Bose–Hubbard model on the ladder with unequal legs at filling 1

Each site of the infinite ladder with unequal legs (one leg of A sites and one of B sites) holds any number of bosons, n = b†b. An A site (1/2 of all) has 2 AA bonds and 1 rung bond, and a B site has 2 BB bonds and 1 rung bond.
H = −Σ_AA K_ij − Σ_BB K_ij − Σ_rung K_ij + Σ u_i, with K_ij = b_i†b_j + h.c. and u = 5n(n − 1), to which B sites add 6n.
Bound e, the lowest energy per site at mean density ⟨n⟩ = 1.

Bounds and percentage ranges are rounded outwards (lower ends down, upper ends up). Gaps and other percentages come from the printed numbers.

Anderson's bound writes H as a sum of overlapping cluster Hamiltonians h, each at least its lowest level. A chemical potential handles the density: replacing u by v = u − 6n shifts e by −6. Each h conserves N = Σ n, so small N can be diagonalized (levels at or near the minimum are rounded down, to certified floors). For the tail of large N, h is bounded by a sum of one-site floors, since ±K_ij ≤ n_i + n_j.
An AA bond has h = −K₁₂ + (1/3)(v₁ + v₂). On |1, 1⟩, |2, 0⟩ (symmetrized) it is [−4, −2; −2, −2/3]. For N = 0…4 the lowest levels are 0, −3, −4.937, −5.0001, −3.585. For whole n the floor is (5/3)n² − (14/3)n ≥ 3n − 26/3 on each end, so h ≥ 3N − 52/3, which is at least −2.3334 from N = 5 on.
A BB bond has h = −K₁₂ + (1/3)(v₁ + v₂). On |1, 1⟩, |2, 0⟩ (symmetrized) it is [0, −2; −2, 10/3]. For N = 0…2 the lowest levels are 0, −1.0001, −0.937. For whole n the floor is (5/3)n² − (8/3)n ≥ 2n − 3 on each end, so h ≥ 2N − 6, which is at least 0 from N = 3 on.
A rung bond, from A to B, has h = −K₁₂ + (1/3)v₁ + (1/3)v₂. On |0, 2⟩, |1, 1⟩, |2, 0⟩ it is [10/3, −√2, 0; −√2, −2, −√2; 0, −√2, −2/3]. For N = 0…3 the lowest levels are 0, −2.414, −3.1238, −2.316. For whole n the floor is (5/3)n² − (14/3)n ≥ 3n − 26/3 on A and (5/3)n² − (8/3)n ≥ 3n − 14/3 on B, so h ≥ 3N − 40/3, which is at least −1.3334 from N = 4 on.
So e ≥ 6 + 1/2 × (−5.0001) + 1/2 × (−1.0001) + 1/2 × (−3.1238) ≥ 1.438.

For the star of bonds around an A site, let h be 0.61u − 4.05n at the centre, plus the mean of 0.3u − 1.78n − K over its 2 AA neighbours, plus 0.2u − 1.2n − 0.6K for its rung neighbour. For N = 0…7 the lowest levels are 0, −4.282, −5.609, −6.615, −7.0934, −7.083, −6.63, −5.667. For whole n the floor is 3.05n² − 8.7n ≥ 1.4n − 8 on the centre, 0.75n² − 2.14n ≥ 1.4n − 4.08 on each of 2 tips and n² − 1.6n ≥ 1.4n − 2 on one tip, so h ≥ 1.4N − 18.16, which is at least −6.96 from N = 8 on.
For the star of bonds around a B site, let h be 0.51u − 3.36n at the centre, plus the mean of 0.29u − 1.77n − K over its 2 BB neighbours, plus 0.09u − 0.5n − 0.4K for its rung neighbour. For N = 0…6 the lowest levels are 0, −1.062, −1.675, −1.96, −1.951, −1.585, −0.739. For whole n the floor is 2.55n² − 4.25n ≥ 0.94n − 2.64 on the centre, 0.725n² − 1.24n ≥ 0.94n − 1.46 on each of 2 tips and 0.45n² − 1.35n ≥ 0.94n − 2.82 on one tip, so h ≥ 0.94N − 8.38, which is at least −1.8 from N = 7 on.
The stars add up to H with u replaced by u − 6.33n, so e ≥ 6.33 + 1/2 × (−7.0934) + 1/2 × (−1.96) ≥ 1.803.

Trial states bound e from above. The best Gutzwiller product of one-site states that was found has probabilities P(0), P(1), … ≈ 0.045, 0.656, 0.284, 0.015, <0.001, … with |⟨b⟩| = 0.90 on A, and 0.323, 0.625, 0.051, 0.001, <0.001, … with |⟨b⟩| = 0.71 on B. From its unrounded amplitudes, on-site energy 4.1093 and hopping −1.9567 give e ≤ 2.153. Products of clusters of 2 sites, holding all the rung bonds, give 2.112. Matrix-product states of bond dimension 2, 4, 8 and 12 give 2.036, 1.986, 1.973 and 1.971.

In the table, a cluster's bonds first have equal weights within a class, each with its share of its ends. Then each u, n and bond gets its own weight. The chemical potential is optimized for every entry. Sectors up to the listed N are certified one by one, on symmetric states, which hold the lowest level by Perron–Frobenius. A double star is a bond and every bond that touches it. 'With all neighbours' adds every adjacent site, and all bonds among them. Gaps from the reweighted bounds to 1.971 are relative to T = 2.05, the size of the hopping energy in the matrix-product state.
clusters | sites | N ≤ | states in the largest sector | e ≥ (equal) | e ≥ (reweighted) | gap | seconds
bonds | 2, 2, 2 | 24 | 25 | 1.438 | 1.488 | 24% | 0.3
stars | 4, 4 | 10 | 161 | 1.788 | 1.808 | 8.0% | 0.5
4-rings | 4 | 10 | 146 | 1.719 | 1.719 | 12% | 0.07
double stars | 6, 6, 6 | 15 | 7752 | 1.837 | 1.875 | 4.7% | 4
two 4-rings on one bond | 6 | 15 | 7872 | 1.841 | 1.859 | 5.5% | 1
bonds with all neighbours | 6, 6, 6 | 15 | 7872 | 1.853 | 1.879 | 4.5% | 4

Once averaged over the lattice's symmetries, a state has the same ⟨n⟩, ⟨u⟩ and ⟨K⟩ throughout each class, and reweighting exploits that. The optimum of the equally weighted bonds with all neighbours has these uncertified averages (leaving out a cluster whose bonds' best weights are nearly 0, where any missing share lies):
part | averages | its best share of the class's u or K
α: 2 A sites of degree 3 | ⟨n⟩ = 1.30, ⟨u⟩ = 3.62 | 0.73
β: 2 A sites of degree 1 | ⟨n⟩ = 1.37, ⟨u⟩ = 4.12 | 0.13
γ: 2 B sites of degree 2 | ⟨n⟩ = 0.82, ⟨u⟩ = 5.57 | 0.33
1 AA bond α–α | ⟨K⟩ = 1.82 | 0.47
2 AA bonds α–β | ⟨K⟩ = 2.02 | 0.47
2 rung bonds α–γ | ⟨K⟩ = 1.47 | 0.63
1 BB bond γ–γ | ⟨K⟩ = 1.24 | 0.17
δ: 2 B sites of degree 3 | ⟨n⟩ = 0.69, ⟨u⟩ = 4.54 | 0.55
ε: 2 B sites of degree 1 | ⟨n⟩ = 0.62, ⟨u⟩ = 3.95 | 0.11
ζ: 2 A sites of degree 2 | ⟨n⟩ = 1.19, ⟨u⟩ = 2.44 | 0.13
1 BB bond δ–δ | ⟨K⟩ = 1.02 | 0.41
2 BB bonds δ–ε | ⟨K⟩ = 1.07 | 0.41
2 rung bonds δ–ζ | ⟨K⟩ = 1.28 | 0.36
1 AA bond ζ–ζ | ⟨K⟩ = 1.69 | 0.05
After reweighting, ⟨u⟩ = 3.05 on A sites, ⟨u⟩ = 4.97 on B sites, ⟨K⟩ = 1.74 on AA bonds, ⟨K⟩ = 1.40 on rung bonds and ⟨K⟩ = 1.12 on BB bonds. Leaving the weights of n, of u or of the bonds unoptimized gives 1.860, 1.857 or 1.855. With all weights free, also making equivalent sites agree on every P(n) up to n = 4 gives 1.880. Thus 1.880 ≤ e ≤ 1.971, and the Gutzwiller bound is too high by 8.8% to 14% of T.

With the hopping scaled by s, using reweighted two 4-rings on one bond:
s | e ≥ | Gutzwiller e ≤ | its largest |⟨b⟩|
1/4 | 2.945 | 3.000 | 0
1/2 | 2.745 | 2.931 | 0.60
3/4 | 2.359 | 2.603 | 0.81
5/4 | 1.301 | 1.636 | 0.95
3/2 | 0.705 | 1.074 | 0.99
2 | −0.557 | −0.136 | 1.03
As e is concave in s, the true hopping energy at s = 1 is at least (−0.557 − 1.971)/1 = −2.528 and at most (1.971 − 2.359)/0.25 = −1.552.